Weighted cluster bounds for the t–Jz model on the zigzag ladder at n = 1/3

Spin-½ electrons move on an infinite one-dimensional lattice, and the operators c are projected so that no site is doubly occupied. The bonds are of two types:
  α (first neighbours): j–(j+1)
  β (second neighbours): j–(j+2)
Each site has four bonds.

  H = Σ_bonds [−t T_ij + Jz(Sᶻ_i Sᶻ_j − (1/4) n_i n_j)],

with T_ij = Σ_σ (c†_iσ c_jσ + h.c.), n_i = n_i↑ + n_i↓ and S_i the spin at i. Here t = −1 and Jz = 1.5. There are n = 1/3 electrons per site, with any magnetization, and e is the ground-state energy per site. How well do clusters of 2 to 10 sites bound e from below?

Bounds are rounded outwards (lower ones down, upper ones up), and a tiny safety margin can shift even round values. Unless stated otherwise, gaps and percentages come from the printed numbers.

Single bonds. Sharing each site's terms equally among its bonds writes H − μ Σ n_i, with μ = −4, as a sum of two-site operators h.
  α, 1 per cell: h = T_12 + 1.5 Sᶻ_1 Sᶻ_2 − 0.375 n_1 n_2 + (n_1 + n_2). With N = 0 to 2 electrons the lowest levels are 0, 0 and 1.25.
  β, 1 per cell: the same h as α.
A cell has ⟨Σ n_i⟩ = 1/3, so e ≥ 0 + 0 − 4 × 1/3 ≥ −1.3334.

Upper bounds come from trial states. Uncorrelated sites, filled at random, have energy −1/12. A Fermi sea with one fixed spin direction on each site (a net spin of 0.17 per site) gives e ≤ −0.7038. Matrix-product states of bond dimension 16, 40 and 100 give e ≤ −0.7411, −0.7460 and −0.7471. A gap is the distance from a lower bound to −0.7471, relative to the energy −1/12 + 0.7471 ≈ 0.6638 gained over the uncorrelated sites.

Anderson's clusters. Averaging a ground state over the lattice's symmetries keeps its energy and gives equivalent terms equal means. So if a cluster operator h has the same total coefficient, for each type of term, as one cell of H − μ Σ n_i, then e − (1/3)μ = ⟨h⟩, which is at least the lowest level λ of h over all sectors of particle number and Sᶻ. Each bound has its own best μ, and a cluster's means refer to a mixture of the lowest states of h with the right density. The table gives the lower bound on e when each total is shared equally, and when the shares are optimized.
row | sites | shape | bonds | largest sector | equal weights | optimized | gap | seconds
(a) | 0 1 2 | triangle | 2α 1β | 6 | −1.0001 | −0.9251 | 27% | <0.1
(b) | 0 1 2 3 | two triangles | 3α 2β | 12 | −0.9019 | −0.8713 | 19% | <0.1
(c) | 0 1 2 3 4 | three triangles | 4α 3β | 30 | −0.9242 | −0.8704 | 19% | 0.1
(d) | 0 1 2 3 4 5 | four triangles | 5α 4β | 90 | −0.9146 | −0.8282 | 12% | 0.2
(e) | 0 1 2 3 4 5 6 | five triangles | 6α 5β | 210 | −0.8651 | −0.8069 | 9.0% | 0.5
(f) | 0 1 2 3 4 5 6 7 | six triangles | 7α 6β | 560 | −0.8408 | −0.7856 | 5.8% | 1
(g) | 0 1 2 3 4 5 6 7 8 | seven triangles | 8α 7β | 1680 | −0.8278 | −0.7766 | 4.4% | 4
(h) | 0 1 2 3 4 5 6 7 8 9 | eight triangles | 9α 8β | 4200 | −0.8238 | −0.7713 | 3.6% | 18
With equal weights (c) and (d) each lose to some smaller cluster. Optimized, (e) with 7 sites beats every equal-weight row.

Number the sites as listed, from 1. Row (a) has bonds α 12 23, β 13. Its optimized weights, at μ = −2.78, round to
  h = (T_12 + T_23)/2 + T_13 + 1.5(Sᶻ_1 Sᶻ_2 + Sᶻ_2 Sᶻ_3)/2 + 1.5 Sᶻ_1 Sᶻ_3 − 0.375(n_1 n_2 + n_2 n_3)/2 − 0.375 n_1 n_3 + 2(n_1 + n_3)/2 + 0.78 n_2.
With 0, 1, 2, … electrons the lowest levels are about 0.000, 0.000, 0.004, 1.65. The proved minimum gives e ≥ −0.0001 − 2.78 × 1/3 ≥ −0.9268. A separate certificate, not shown, has less rounded coefficients, and its own minimum over all particle numbers gives −0.9251.

Row (c) has bonds α 12 23 34 45, β 13 24 35. Its optimized weights, at μ = −2.61, round to
  h = 0.37(T_12 + T_45)/2 + 0.63(T_23 + T_34)/2 + 0.66(T_13 + T_35)/2 + 0.34 T_24 + 0.73(Sᶻ_1 Sᶻ_2 + Sᶻ_4 Sᶻ_5)/2 + 0.77(Sᶻ_2 Sᶻ_3 + Sᶻ_3 Sᶻ_4)/2 + 0.95(Sᶻ_1 Sᶻ_3 + Sᶻ_3 Sᶻ_5)/2 + 0.55 Sᶻ_2 Sᶻ_4 − 0.11(n_1 n_2 + n_4 n_5)/2 − 0.265(n_2 n_3 + n_3 n_4)/2 − 0.045(n_1 n_3 + n_3 n_5)/2 − 0.33 n_2 n_4 + 0.64(n_1 + n_5)/2 + 1.12(n_2 + n_4)/2 + 0.85 n_3.
The levels are about 0.000, 0.042, −0.0004, 0.25, 0.48, 1.48. The proved minimum gives e ≥ −0.0005 − 2.61 × 1/3 = −0.8705. A separate certificate with less rounded coefficients gives −0.8704.

Row (d) has bonds α 12 23 34 45 56, β 13 24 35 46. Its optimized weights, at μ = −2.23, round to
  h = 0.31(T_12 + T_56)/2 + 0.43(T_23 + T_45)/2 + 0.26 T_34 + 0.55(T_13 + T_46)/2 + 0.45(T_24 + T_35)/2 + 0.57(Sᶻ_1 Sᶻ_2 + Sᶻ_5 Sᶻ_6)/2 + 0.61(Sᶻ_2 Sᶻ_3 + Sᶻ_4 Sᶻ_5)/2 + 0.32 Sᶻ_3 Sᶻ_4 + 0.73(Sᶻ_1 Sᶻ_3 + Sᶻ_4 Sᶻ_6)/2 + 0.77(Sᶻ_2 Sᶻ_4 + Sᶻ_3 Sᶻ_5)/2 − 0.04(n_1 n_2 + n_5 n_6)/2 − 0.18(n_2 n_3 + n_4 n_5)/2 − 0.155 n_3 n_4 − 0.095(n_1 n_3 + n_4 n_6)/2 − 0.28(n_2 n_4 + n_3 n_5)/2 + 0.33(n_1 + n_6)/2 + 0.72(n_2 + n_5)/2 + 1.18(n_3 + n_4)/2.
The levels are about 0.00, −0.079, −0.087, −0.051, 0.06, 0.46, 1.03. The proved minimum gives e ≥ −0.0868 − 2.23 × 1/3 ≥ −0.8302. A separate certificate with less rounded coefficients gives −0.8282.

Row (g) has bonds α 12 23 34 45 56 67 78 89, β 13 24 35 46 57 68 79. In its certificate, at μ = −1.98, h is the sum over rows of the coefficient times the average of the operators.
operators | equal share | mean at equal shares (uncertified) | optimized coefficient, rounded
T_ij on α bonds, total 1:
  T_12, T_89 | 1/4 | −0.18 | 0.08
  T_23, T_78 | 1/4 | −0.22 | 0.21
  T_34, T_67 | 1/4 | −0.23 | 0.32
  T_45, T_56 | 1/4 | −0.24 | 0.39
T_ij on β bonds, total 1:
  T_13, T_79 | 2/7 | −0.35 | 0.18
  T_24, T_68 | 2/7 | −0.49 | 0.26
  T_35, T_57 | 2/7 | −0.54 | 0.36
  T_46 | 1/7 | −0.46 | 0.2
Sᶻ_i Sᶻ_j on α bonds, total 1.5:
  Sᶻ_1 Sᶻ_2, Sᶻ_8 Sᶻ_9 | 1/4 | −0.01 | 0.06
  Sᶻ_2 Sᶻ_3, Sᶻ_7 Sᶻ_8 | 1/4 | −0.04 | 0.05
  Sᶻ_3 Sᶻ_4, Sᶻ_6 Sᶻ_7 | 1/4 | −0.04 | 0.6
  Sᶻ_4 Sᶻ_5, Sᶻ_5 Sᶻ_6 | 1/4 | −0.03 | 0.79
n_i n_j on α bonds, total −0.375:
  n_1 n_2, n_8 n_9 | 1/4 | 0.05 | 0.055
  n_2 n_3, n_7 n_8 | 1/4 | 0.15 | −0.05
  n_3 n_4, n_6 n_7 | 1/4 | 0.18 | −0.15
  n_4 n_5, n_5 n_6 | 1/4 | 0.17 | −0.23
Sᶻ_i Sᶻ_j on β bonds, total 1.5:
  Sᶻ_1 Sᶻ_3, Sᶻ_7 Sᶻ_9 | 2/7 | −0.01 | 0.26
  Sᶻ_2 Sᶻ_4, Sᶻ_6 Sᶻ_8 | 2/7 | −0.01 | 0.28
  Sᶻ_3 Sᶻ_5, Sᶻ_5 Sᶻ_7 | 2/7 | −0.02 | 0.62
  Sᶻ_4 Sᶻ_6 | 1/7 | −0.01 | 0.34
n_i n_j on β bonds, total −0.375:
  n_1 n_3, n_7 n_9 | 2/7 | 0.05 | −0.05
  n_2 n_4, n_6 n_8 | 2/7 | 0.06 | −0.1
  n_3 n_5, n_5 n_7 | 2/7 | 0.13 | −0.135
  n_4 n_6 | 1/7 | 0.12 | −0.09
n_i, total 1.98:
  n_1, n_9 | 2/9 | 0.15 | 0.08
  n_2, n_8 | 2/9 | 0.29 | 0.18
  n_3, n_7 | 2/9 | 0.44 | 0.53
  n_4, n_6 | 2/9 | 0.41 | 0.77
  n_5 | 1/9 | 0.44 | 0.42
The levels are about 0.00, −0.03, −0.116, −0.118, −0.116, −0.069, 0.01, 0.15, 0.38, 0.85. The proved minimum gives e ≥ −0.1181 − 1.98 × 1/3 = −0.7781. A separate certificate with less rounded coefficients gives −0.7766. Equal weights let ⟨n_5⟩ exceed ⟨n_1⟩ by 0.29, and the optimum brings both to about 0.33.

Reweighting (g) gains 0.0512, or 63% of its gap at equal weights. By the unrounded bounds of separate runs, reweighting only n_i gives 58% of that gain, only n_i n_j gives 37%, only T_ij gives 25% and only Sᶻ_i Sᶻ_j gives 25%. Reweighting all but n_i gives 61%, all but n_i n_j gives 97%, all but T_ij gives 71% and all but Sᶻ_i Sᶻ_j gives 97%.

The gap 0.0295 of (g) splits among the terms of H by the difference of their uncertified means:
term | coefficient per site | mean in the bound | in the best trial state | part of the gap
T_ij on α bonds | 1 | −0.2018 | −0.2011 | 0.0007
T_ij on β bonds | 1 | −0.4586 | −0.4285 | 0.0301
Sᶻ_i Sᶻ_j on α bonds | 1.5 | −0.0232 | −0.0231 | 0.0002
n_i n_j on α bonds | −0.375 | 0.1111 | 0.1127 | −0.0006
Sᶻ_i Sᶻ_j on β bonds | 1.5 | −0.0106 | −0.0100 | 0.0009
n_i n_j on β bonds | −0.375 | 0.0635 | 0.0684 | −0.0018

Result: −0.7713 ≤ e ≤ −0.7471, a gap of 3.6%. The lower bound comes from row (h), by a separate certificate that is not shown. The best mean-field energy found, −0.7038, is too high by 0.0433 to 0.0675.